H₄³⁺ as an irregular planar cluster, lowest π state: a lower bound from the local energy, built term by term

An electron moves around these fixed nuclei, with positions (x, y, z) in bohr:
  1: charge 1 at (−6.2, 2.6, 0)
  2: charge 1 at (−2.8, −2.8, 0)
  3: charge 1 at (3.4, −3.1, 0)
  4: charge 1 at (5.6, 3.4, 0)
E is the lowest level that is odd in z. In atomic units, without the constant repulsion between the nuclei, H = −∇²/2 + V, where V is the sum over the nuclei of −(charge)/(distance from the nucleus). The lowest such state is χ = z times a positive function, as it has no nodes beyond those that its symmetry forces. Since ∇²χ = 0, ∇²(χf) = χΔf, where Δf = ∇²f + 2∇χ·∇f/χ.
A variational calculation with many Gaussians gives E ≈ −0.5314 (computed). The task is to prove a lower bound without a basis set.

Terms that are alike share a coefficient, and are written as sums:
  Σ is over all the nuclei
  Σ_A is over nucleus 1
  Σ_B is over nucleus 2
  Σ_C is over nucleus 3
  Σ_D is over nucleus 4
  Σ_K is over the pair (2, 3), 6.2 apart
  Σ_L is over the pair (1, 2), 6.4 apart
  Σ_M is over the pair (3, 4), 6.9 apart
  Σ_N is over the pair (1, 4), 12 apart
Inside a sum, a is the electron's distance from the first nucleus and b from the second. So |∇a| = 1 and Δa = 4/a, and c = ∇a·∇b is the cosine of the angle between the directions to the two nuclei. Also r² = x² + y² + z².

The local energy of φ = χ exp(−S) is
  W = Hφ/φ = V + ΔS/2 − |∇S|²/2.
For any state ψ of this symmetry, integration by parts gives ⟨ψ|H − W|ψ⟩ = ∫|∇ψ − ψ∇φ/φ|²/2 ≥ 0, so E ≥ inf W (Barta's inequality). Here S must be finite inside the region. It may have cusps, but no kink across a surface, which would add a delta function to W. W is concave in the coefficients of S, so optimizing them is a convex problem with one constraint for each configuration, and only a few constraints are active. Adding a multiple of f to S changes W at the rate Δf/2 − ∇S·∇f. It can raise the best bound by at most its coefficient times the sum of these rates, weighted by the active constraints' Lagrange multipliers. Limits are for ε → 0⁺. Where W diverges, the constraint is that its leading coefficient is not negative, and the rates are those of that coefficient. The rates use the printed coefficients. Multipliers and optimized values are only computed. The multipliers add up to 1, apart from those where W diverges, and negligible ones are left out. “Proved” means that W ≥ the bound was verified for all configurations by interval arithmetic on boxes, with 1/r as a coordinate far away, and with each pole bounded through its coefficient. Proved bounds are rounded down, and the gaps and their percentages come from the bounds and E as printed.

Start with S = α Σ_A(a) + β Σ_B(a) + γ Σ_C(a) + δ Σ_D(a), a product of orbitals on all the nuclei. W's poles at the nuclei must not be negative, so α ≥ 1/2, β ≥ 1/2, γ ≥ 1/2 and δ ≥ 1/2. But far away all the ∇a are parallel, so |∇S|² tends to at least 4, and the best bound is only −2. S needs each cusp only near its own nucleus.

Each new term comes from a scan of simple ones, with additive constants sized from the variational calculation. Every candidate in turn is added, with all the coefficients roughly optimized, and one is picked by how close its bound comes to the computed E, with a penalty for a long formula. The other candidates shown are sampled afterwards, favouring those that gain, but leaving out any that beat it or nearly tie. Pairs of the candidates shown are tried too, though some may be skipped. A pair is kept only if it looks clearly better than those tried that include the term picked and have no tiny coefficient. The search also tries dropping a term that it added earlier. These tries are reported only when they are adopted.

Round 1. About 320 candidates are tried for a term ηf, including these:
  f = Σ_A(1/(3 + a²)), Δf = Σ_A(8a²/(3 + a²)³ − 10/(3 + a²)²).
  f = Σ_N(ln(30 + (a − b)²)), Δf = Σ_N(8(a − b)/(a(30 + (a − b)²)) − 8(a − b)/(b(30 + (a − b)²)) + 4(1 − c)/(30 + (a − b)²) + 8(a − b)²(c − 1)/(30 + (a − b)²)²).
  f = ln(Σ(exp(−0.25a))), for which, with m for the sum, ∇m = Σ((−0.25 exp(−0.25a))∇a), Δm = Σ((0.0625 − 1/a) exp(−0.25a)) and Δf = Δm/m − |∇m|²/m².
  f = Σ_L(a/(3 + b)), Δf = Σ_L(4/(a(3 + b)) − 4a/(b(3 + b)²) − 2c/(3 + b)² + 2a/(3 + b)³).
  f = Σ_C(a²/(10 + a)), Δf = Σ_C(10/(10 + a) − 8a/(10 + a)² + 2a²/(10 + a)³).
  f = Σ_L(1/(a² + b²)), Δf = Σ_L(−20/(a² + b²)² + 8a²/(a² + b²)³ + 8b²/(a² + b²)³ + 16abc/(a² + b²)³).
With all the coefficients optimized again:
  f | best η | bound
  Σ_A(1/(3 + a²)) | no gain (meaning under about 1% of what is left to gain)
  Σ_N(ln(30 + (a − b)²)) | −2.3 | −1.073
  ln(Σ(exp(−0.25a))) | −2.8 | −0.549
  Σ_L(a/(3 + b)) | −1.2 | −1.289
  Σ_C(a²/(10 + a)) | −0.39 | −1.436
  Σ_L(1/(a² + b²)) | no gain
Keep ln(Σ(exp(−0.25a))), so that S = α Σ_A(a) + β Σ_B(a) + γ Σ_C(a) + δ Σ_D(a) + η ln(Σ(exp(−0.25a))).
With η = −2.8, δ = −0.02, γ = 0.08, β = 0.06 and α = 0.02, E ≥ −0.55 is proved, which leaves a gap of 0.019 to the computed E.
At the optimum, the active constraints are:
  (1) (−2.45, −1.81, 2.87), 3.1 from nucleus 2: multiplier 0.82
  (2) (5.7, −3.5, 0), 2.3 from nucleus 3: multiplier 0.18

Round 2. About 300 candidates are tried for a term ζf, including these:
  f = xy/√(30 + r²), Δf = 3r²xy/((30 + r²)²√(30 + r²)) − 9xy/((30 + r²)√(30 + r²)).
  f = Σ_C(ln(10 + a)), Δf = Σ_C(4/(a(10 + a)) − 1/(10 + a)²).
  f = Σ_A(1/(10 + a²)), Δf = Σ_A(8a²/(10 + a²)³ − 10/(10 + a²)²).
  f = Σ_K(ln(a + b)), Δf = Σ_K(4/(a(a + b)) + 4/(b(a + b)) − 2(1 + c)/(a + b)²).
  f = ln(Σ(1/(10 + a)²)), for which, with m for the sum, ∇m = Σ((−2/(10 + a)³)∇a), Δm = Σ(6/(10 + a)⁴ − 8/(a(10 + a)³)) and Δf = Δm/m − |∇m|²/m².
With all the coefficients optimized again:
  f | rates at (1), (2) | weighted sum | best ζ | bound
  xy/√(30 + r²) | −0.038, 0.41 | 0.043 | 0.015 | −0.5488
  Σ_C(ln(10 + a)) | −0.0033, 0.0062 | −0.0016 | −2.3 | −0.5466
  Σ_A(1/(10 + a²)) | 0.00019, 0.00052 | 0.00025 | 4.6 | −0.5483
  Σ_K(ln(a + b)) | −0.0047, −0.051 | −0.013 | −0.43 | −0.5434
  ln(Σ(1/(10 + a)²)) | −0.00052, 0.015 | 0.0023 | 1.5 | −0.5456
Keep Σ_K(ln(a + b)), so that S = α Σ_A(a) + β Σ_B(a) + γ Σ_C(a) + δ Σ_D(a) + η ln(Σ(exp(−0.25a))) + ζ Σ_K(ln(a + b)).
With ζ = −0.43, η = −2.85, δ = 0.003, γ = 0.09, β = 0.114 and α = 0.008, E ≥ −0.5437 is proved, which leaves a gap of 0.012.
At the optimum, the active constraints are:
  (1) (−2.2, −1.7, 3.1), 3.3 from nucleus 2: multiplier 0.67
  (2) (5.5, −3.9, 0), 2.2 from nucleus 3: multiplier 0.13
  (3) (−0.9, −1.4, 0), 2.4 from nucleus 2: multiplier 0.12
  (4) (−8.1, 4.8, 0), 2.9 from nucleus 1: multiplier 0.08

Round 3. About 300 candidates are tried for a term κf, including these:
  f = y²/(30 + r²), Δf = 2/(30 + r²) − 18y²/(30 + r²)² + 8r²y²/(30 + r²)³.
  f = Σ_K(a/(10 + b)), Δf = Σ_K(4/(a(10 + b)) − 4a/(b(10 + b)²) − 2c/(10 + b)² + 2a/(10 + b)³).
  f = ln(Σ_A(exp(−0.4a)) + Σ_B(exp(−0.4a)) + Σ_C(exp(−0.4a)) + 0.5 Σ_D(exp(−0.4a))).
  f = ln(0.5 Σ_A(exp(−0.6a)) + Σ_B(exp(−0.6a)) + Σ_C(exp(−0.6a)) + Σ_D(exp(−0.6a))).
  f = Σ_B(a²/(3 + a)), Δf = Σ_B(10/(3 + a) − 8a/(3 + a)² + 2a²/(3 + a)³).
  f = ln(Σ_A(exp(−0.4a)) + 2 Σ_B(exp(−0.4a)) + Σ_C(exp(−0.4a)) + Σ_D(exp(−0.4a))).
With all the coefficients optimized again:
  f | rates at (1), (2), (3), (4) | weighted sum | best κ | bound
  y²/(30 + r²) | 0.019, −0.014, 0.029, −0.027 | 0.012 | 0.20 | −0.5420
  Σ_K(a/(10 + b)) | 0.00363, −0.0483, 0.0406, −0.0167 | −0.00031 | no gain
  ln(Σ_A(exp(−0.4a)) + Σ_B(exp(−0.4a)) + Σ_C(exp(−0.4a)) + 0.5 Σ_D(exp(−0.4a))) | 0.012, −0.022, −0.16, 0.092 | −0.0067 | −0.39 | −0.5420
  ln(0.5 Σ_A(exp(−0.6a)) + Σ_B(exp(−0.6a)) + Σ_C(exp(−0.6a)) + Σ_D(exp(−0.6a))) | 0.0092, −0.056, −0.25, 0.13 | −0.021 | −0.081 | −0.5423
  Σ_B(a²/(3 + a)) | 0.085, −0.44, 0.49, −0.61 | 0.0098 | 0.045 | −0.5432
  ln(Σ_A(exp(−0.4a)) + 2 Σ_B(exp(−0.4a)) + Σ_C(exp(−0.4a)) + Σ_D(exp(−0.4a))) | 0.00083, −0.00081, −0.19, 0.10 | −0.014 | −0.29 | −0.5409
Keep ln(Σ_A(exp(−0.4a)) + 2 Σ_B(exp(−0.4a)) + Σ_C(exp(−0.4a)) + Σ_D(exp(−0.4a))), so that S = α Σ_A(a) + β Σ_B(a) + γ Σ_C(a) + δ Σ_D(a) + η ln(Σ(exp(−0.25a))) + ζ Σ_K(ln(a + b)) + κ ln(Σ_A(exp(−0.4a)) + 2 Σ_B(exp(−0.4a)) + Σ_C(exp(−0.4a)) + Σ_D(exp(−0.4a))).
With κ = −0.3, ζ = −0.4, η = −2.22, δ = 0.009, γ = 0.115, β = 0.095 and α = 0.028, E ≥ −0.5412 is proved, which leaves a gap of 0.0098.
At the optimum, the active constraints are:
  (1) (−0.9, −0.6, 3.3), 4.4 from nucleus 2: multiplier 0.34
  (2) (0.8, −0.9, 0), 3.4 from nucleus 3: multiplier 0.26
  (3) (−4.9, −4.2, 0), 2.5 from nucleus 2: multiplier 0.2
  (4) (6.2, −4.1, 0), 3.0 from nucleus 3: multiplier 0.16
  (5) (−8.3, 4.4, 0), 2.8 from nucleus 1: multiplier 0.04

Round 4. About 290 candidates are tried for a term νf, including these:
  f = Σ_L(1/(a + b)), Δf = Σ_L(−4/(a(a + b)²) − 4/(b(a + b)²) + 4(1 + c)/(a + b)³).
  f = ln(Σ(1/(10 + a)²)).
  f = Σ_B(ln(30 + a²)), Δf = Σ_B(10/(30 + a²) − 4a²/(30 + a²)²).
  f = ln(Σ_A(exp(−0.5a)) + Σ_B(exp(−0.5a)) + 0.5 Σ_C(exp(−0.5a)) + Σ_D(exp(−0.5a))).
  f = ln(Σ_A(exp(−0.4a)) + Σ_B(exp(−0.4a)) + Σ_C(exp(−0.4a)) + 2 Σ_D(exp(−0.4a))).
  f = Σ_M(a/(a + b)), Δf = Σ_M(4/(a(a + b)) − 2(3 + c)/(a + b)² − 4a/(b(a + b)²) + 4a(1 + c)/(a + b)³).
  f = Σ_L((a − b)⁴), Δf = Σ_L(16(a − b)³/a − 16(a − b)³/b + 24(1 − c)(a − b)²).
With all the coefficients optimized again:
  f | rates at (1), (2), (3), (4), (5) | weighted sum | best ν | bound
  Σ_L(1/(a + b)) | 0.0012, −0.0032, 0.0034, 0.0025, 0.0080 | 0.00098 | 0.73 | −0.5404
  ln(Σ(1/(10 + a)²)) | 0.0041, −0.043, 0.020, 0.034, 0.047 | 0.0015 | 0.70 | −0.5400
  Σ_B(ln(30 + a²)) | 0.0021, 0.073, 0.025, −0.088, −0.11 | 0.0062 | 0.094 | −0.5404
  ln(Σ_A(exp(−0.5a)) + Σ_B(exp(−0.5a)) + 0.5 Σ_C(exp(−0.5a)) + Σ_D(exp(−0.5a))) | 0.049, −0.096, 0.00043, 0.090, 0.087 | 0.0097 | 0.49 | −0.5378
  ln(Σ_A(exp(−0.4a)) + Σ_B(exp(−0.4a)) + Σ_C(exp(−0.4a)) + 2 Σ_D(exp(−0.4a))) | 0.036, −0.097, 0.017, 0.073, 0.081 | 0.0053 | 0.20 | −0.5404
  Σ_M(a/(a + b)) | −0.0051, 0.011, −0.0013, −0.0085, −0.0030 | −0.00061 | no gain
  Σ_L((a − b)⁴) | 54, 61, 100, −41, −470 | 29 | 0.0000091 | −0.5408
Keep ln(Σ_A(exp(−0.5a)) + Σ_B(exp(−0.5a)) + 0.5 Σ_C(exp(−0.5a)) + Σ_D(exp(−0.5a))), so that S = α Σ_A(a) + β Σ_B(a) + γ Σ_C(a) + δ Σ_D(a) + η ln(Σ(exp(−0.25a))) + ζ Σ_K(ln(a + b)) + κ ln(Σ_A(exp(−0.4a)) + 2 Σ_B(exp(−0.4a)) + Σ_C(exp(−0.4a)) + Σ_D(exp(−0.4a))) + ν ln(Σ_A(exp(−0.5a)) + Σ_B(exp(−0.5a)) + 0.5 Σ_C(exp(−0.5a)) + Σ_D(exp(−0.5a))).
With ν = 0.5, κ = −1.05, ζ = −0.38, η = −2.1, δ = 0.014, γ = 0.101, β = 0.071 and α = 0.028, E ≥ −0.5382 is proved, which leaves a gap of 0.0068.
At the optimum, the active constraints are:
  (1) (−2.135, −1.783, 3.165), 3.4 from nucleus 2: multiplier 0.51
  (2) (2.8, 0.4, 3.6), 5.1 from nucleus 3: multiplier 0.24
  (3) (−4.5, −4.4, 0), 2.3 from nucleus 2: multiplier 0.12
  (4) (1.7, −2.3, 0), 1.9 from nucleus 3: multiplier 0.1
  (5) (−8.5, 3.7, 0), 2.5 from nucleus 1: multiplier 0.03

Round 5. About 280 candidates are tried for a term τf, including these:
  f = ln(Σ(1/(10 + a))), for which, with m for the sum, ∇m = Σ((−1/(10 + a)²)∇a), Δm = Σ(2/(10 + a)³ − 4/(a(10 + a)²)) and Δf = Δm/m − |∇m|²/m².
  f = ln(Σ(1/(20 + a)⁴)), for which, with m for the sum, ∇m = Σ((−4/(20 + a)⁵)∇a), Δm = Σ(20/(20 + a)⁶ − 16/(a(20 + a)⁵)) and Δf = Δm/m − |∇m|²/m².
  f = Σ_N((a − b)²/(a + b)²), Δf = Σ_N(8(a − b)/(a(a + b)²) − 8(a − b)/(b(a + b)²) + 4(1 − c)/(a + b)² − 8(a − b)²/(a(a + b)³) − 8(a − b)²/(b(a + b)³) + 12(1 + c)(a − b)²/(a + b)⁴).
  f = Σ_L(b/(10 + a)), Δf = Σ_L(4/(b(10 + a)) − 4b/(a(10 + a)²) − 2c/(10 + a)² + 2b/(10 + a)³).
The rates are left out, because not all their weighted sums are reliable.
With all the coefficients optimized again:
  f | best τ | bound
  ln(Σ(1/(10 + a))) | 2.3 | −0.5367
  ln(Σ(1/(20 + a)⁴)) | 0.87 | −0.5371
  Σ_N((a − b)²/(a + b)²) | 0.14 | −0.5376
  Σ_L(b/(10 + a)) | −0.29 | −0.5377
Keep ln(Σ(1/(10 + a))), so that S = α Σ_A(a) + β Σ_B(a) + γ Σ_C(a) + δ Σ_D(a) + η ln(Σ(exp(−0.25a))) + ζ Σ_K(ln(a + b)) + κ ln(Σ_A(exp(−0.4a)) + 2 Σ_B(exp(−0.4a)) + Σ_C(exp(−0.4a)) + Σ_D(exp(−0.4a))) + ν ln(Σ_A(exp(−0.5a)) + Σ_B(exp(−0.5a)) + 0.5 Σ_C(exp(−0.5a)) + Σ_D(exp(−0.5a))) + τ ln(Σ(1/(10 + a))).
With τ = 2.3, ν = 0.5, κ = −1, ζ = −0.29, η = −2.46, δ = 0.03, γ = 0.11, β = 0.087 and α = 0.044, E ≥ −0.537 is proved, which leaves a gap of 0.0056.

In all, S = 0.044 Σ_A(a) + 0.087 Σ_B(a) + 0.11 Σ_C(a) + 0.03 Σ_D(a) − 2.46 ln(Σ(exp(−0.25a))) − 0.29 Σ_K(ln(a + b)) − ln(Σ_A(exp(−0.4a)) + 2 Σ_B(exp(−0.4a)) + Σ_C(exp(−0.4a)) + Σ_D(exp(−0.4a))) + 0.5 ln(Σ_A(exp(−0.5a)) + Σ_B(exp(−0.5a)) + 0.5 Σ_C(exp(−0.5a)) + Σ_D(exp(−0.5a))) + 2.3 ln(Σ(1/(10 + a)))
gives E ≥ −0.537. The gap is 1.1% of the binding energy, −E.